16 spin-½ electrons on Haldane's sphere at 2l = 11 with softened Coulomb repulsion, total spin 1

N = 16 spin-½ electrons share the 12 orbitals of one Landau level on a sphere, a finite shell with l = 11/2. That is the value 2l = (3/4) N − 1 of the singlet ν = 4/3 state. With n_m the number of pairs of angular momentum 2l − m (spin triplets for odd m, singlets otherwise), and Haldane's pseudopotentials V_m as coefficients,
H = 0.576 n₀ + 0.4214 n₁ + 0.3469 n₂ + 0.3039 n₃ + 0.2762 n₄ + 0.2571 n₅ + 0.2436 n₆ + 0.2337 n₇ + 0.2267 n₈ + 0.2217 n₉ + 0.2186 n₁₀ + 0.2171 n₁₁.
These are the rounded values for 1/√(r² + 1) (in units of e²/εℓ) in the n = 0 Landau level, with r the chord in magnetic lengths ℓ and radius √(11/2). There is no neutralizing background. Bound the lowest energy E with total spin S = 1.

Bounds are rounded outwards (lower ones down, upper ones up), and the certificate's constant down. Gaps come from the printed numbers.

The 12 numbers n_m ≥ 0 sum to 120, of which S(S + 1)/2 + 3N(N − 2)/8 = 85 are triplets. Spread evenly over the pair states they give 39.741, the mean energy of all 113,256 states with S = S_z = 1. The best S = 1 vector in 8,284 occupation states (2 s) gives E ≤ 38.927. Gaps to the upper bound are given as shares of the 0.814 gained below that mean.

Minimizing ⟨H⟩ over mean n_m, under conditions that every state obeys, bounds E from below. The rank-k density multipole has the square G_k = 16 + 2 Σ R_k(m) n_m ≥ 0, where the 6j symbol in R_k(m) = 12(−1)^m{11/2 11/2 11−m; 11/2 11/2 k} makes it a polynomial in x = (11 − m)(12 − m)/71.5 − 1: R₁ = x, R₂ = (429 x² + 6 x − 143)/280. The spin density gives G′_k = 48 + 2 (Σ_triplet − 3 Σ_singlet) R_k n_m ≥ 0. The eight holes form h_m = n_m − (1/3) w_m ≥ 0 pairs in a channel of w_m states, so n₀ ≥ 23/3, n₁ ≥ 21, n₂ ≥ 19/3 and so on.
With G₁ alone, the minimum 35.386 has n₃ = 82.6, n₄ = 35 and n₅ = 2.4, where R₁ ≈ 0.007, −0.217, −0.413 and G₁ = 0.
With G₁ and G₂ alone, the minimum 37.768 has n₁ ≈ 18.37, n₂ = 35, n₃ ≈ 39.41 and n₁₁ ≈ 27.22, where R₂ ≈ −0.055, −0.403, −0.510, 1.000 and G₁ = G₂ = 0.
With G₁, …, G₃ alone, the minimum 38.476 has n₁ ≈ 39.01, n₂ ≈ 22.93, n₅ ≈ 16.87, n₆ ≈ 12.07 and n₇ ≈ 29.12, where R₃ ≈ −0.429, −0.393, 0.455, 0.408, 0.176 and G₁ = G₂ = G₃ = 0.
With G₁, …, G₄ alone, the minimum 38.657 has n₀ ≈ 1.34, n₁ ≈ 45.65, n₄ ≈ 21.99, n₅ ≈ 37.01, n₁₀ ≈ 11.67 and n₁₁ ≈ 2.34, where R₄ ≈ 0.181, −0.478, 0.276, −0.087, 0.720, 1.000 and G₁ = G₂ = G₃ = G₄ = 0.
Each row gives the bound, and the multipole that its minimum violates most (relative to its constant term), both from unrounded n_m.
conditions | E ≥ | gap | worst multipole | time
G_k, k ≤ 1 | 35.386 | 435% | G₂ = −101 | <1 ms
G_k, k ≤ 2 | 37.768 | 142% | G₃ = −86 | <1 ms
G_k, k ≤ 3 | 38.476 | 55% | G₄ = −56 | 1 ms
G_k, k ≤ 4 | 38.657 | 33% | G₅ = −70 | 2 ms
G_k, k ≤ 5 | 38.749 | 22% | G₆ = −30 | 2 ms
G_k, k ≤ 6 | 38.758 | 21% | G₇ = −27 | 2 ms
G_k, k ≤ 8 | 38.758 | 21% | G′₄ = −52 | 2 ms
G_k, k ≤ 10 | 38.759 | 21% | G′₄ = −27 | 3 ms
G_k, k ≤ 11 | 38.759 | 21% | G′₄ = −21 | 3 ms
all G_k, G′_k | 38.759 | 21% | all ≥ 0 | 7 ms
+ holes | 38.834 | 11% | all ≥ 0 | 10 ms
Onsager's choice, subtracting the potential's own multipole expansion, gives 38.754 (gap 21%).

A rounded certificate for the full linear program subtracts
0.0869 G₁ + 0.0336 G₂ + 0.0077 G₃ + 0.0006 G′₆ + 0.0003 G′₇ + 0.0459 h₀ + 0.0019 h₄ + 0.0004 h₅ + 0.0025 h₆ + 0.003 h₁₀ + 0.0015 (triplets − 85)
from H, leaving the constant −1.588134 and pair energies ≥ 0.336809. So E ≥ 120·0.336809 − 1.588134 ≥ 38.828. The best trial state's excess of 0.099 over that sits, by unrounded values, in G₂ (35%), G₃ (30%), G′₆ (8%), G₁ (5%), G′₇ (4%) and h₄ (4%), with the other 14% in smaller terms. The unrounded certificate, which isn't printed, proves the stronger 38.834.

For cubic O, O†O + OO† has no three-body part, so it constrains the n_m too. Its positivity for O = a†a†a† (T1: 28 blocks up to 4×4, 30 ms) leaves the bound as it is. Adding O = a†a†a (T2: 33 blocks up to 12×12, 80 ms) gives 38.882 (gap 5.5%). In all, 38.882 ≤ E ≤ 38.927, with the lower bound from the run with T2, whose own certificate isn't printed.

The mean n_m for m ≤ 9 at each optimum, and the structure factor from all the unrounded n_m (uncertified):
m | x | spread evenly | linear program | + T1, T2 | best trial
0 | 0.85 | 10.32 | 7.67 | 7.67 | 7.69
1 | 0.54 | 27.05 | 23.09 | 25.11 | 26.14
2 | 0.26 | 8.53 | 14.91 | 11.49 | 10.36
3 | 0.01 | 21.89 | 24.46 | 23.07 | 22.27
4 | −0.22 | 6.73 | 5.00 | 7.12 | 6.97
5 | −0.41 | 16.74 | 13.00 | 16.32 | 17.30
6 | −0.58 | 4.94 | 3.67 | 4.53 | 5.03
7 | −0.72 | 11.59 | 17.50 | 11.89 | 11.67
8 | −0.83 | 3.14 | 2.75 | 2.90 | 3.41
9 | −0.92 | 6.44 | 5.32 | 7.13 | 6.36
G_k/16 for k = 1, …, 11, linear program: 0, 0, 0, 0.42, 1.34, 0.57, 0.02, 0.84, 0.30, 0.08, 0.22.
+ T1, T2: 0.00, 0.03, 0.12, 0.57, 0.58, 0.47, 0.42, 0.40, 0.40, 0.36, 0.27.
Best trial: 0.003, 0.06, 0.24, 0.40, 0.45, 0.47, 0.43, 0.38, 0.35, 0.36, 0.41.

The same conditions, spin by spin:
S | E ≥ | E ≤
0 | 38.881 | 38.904
1 | 38.882 | 38.927
2 | 38.884 | 38.943
3 | 38.891 | 38.949
4 | 38.912 | 38.972
The ground state must have S ≤ 3. A Zeeman term −B S_z forces S = 4 when B > 0.081, and can't when 0 ≤ B < 0.002.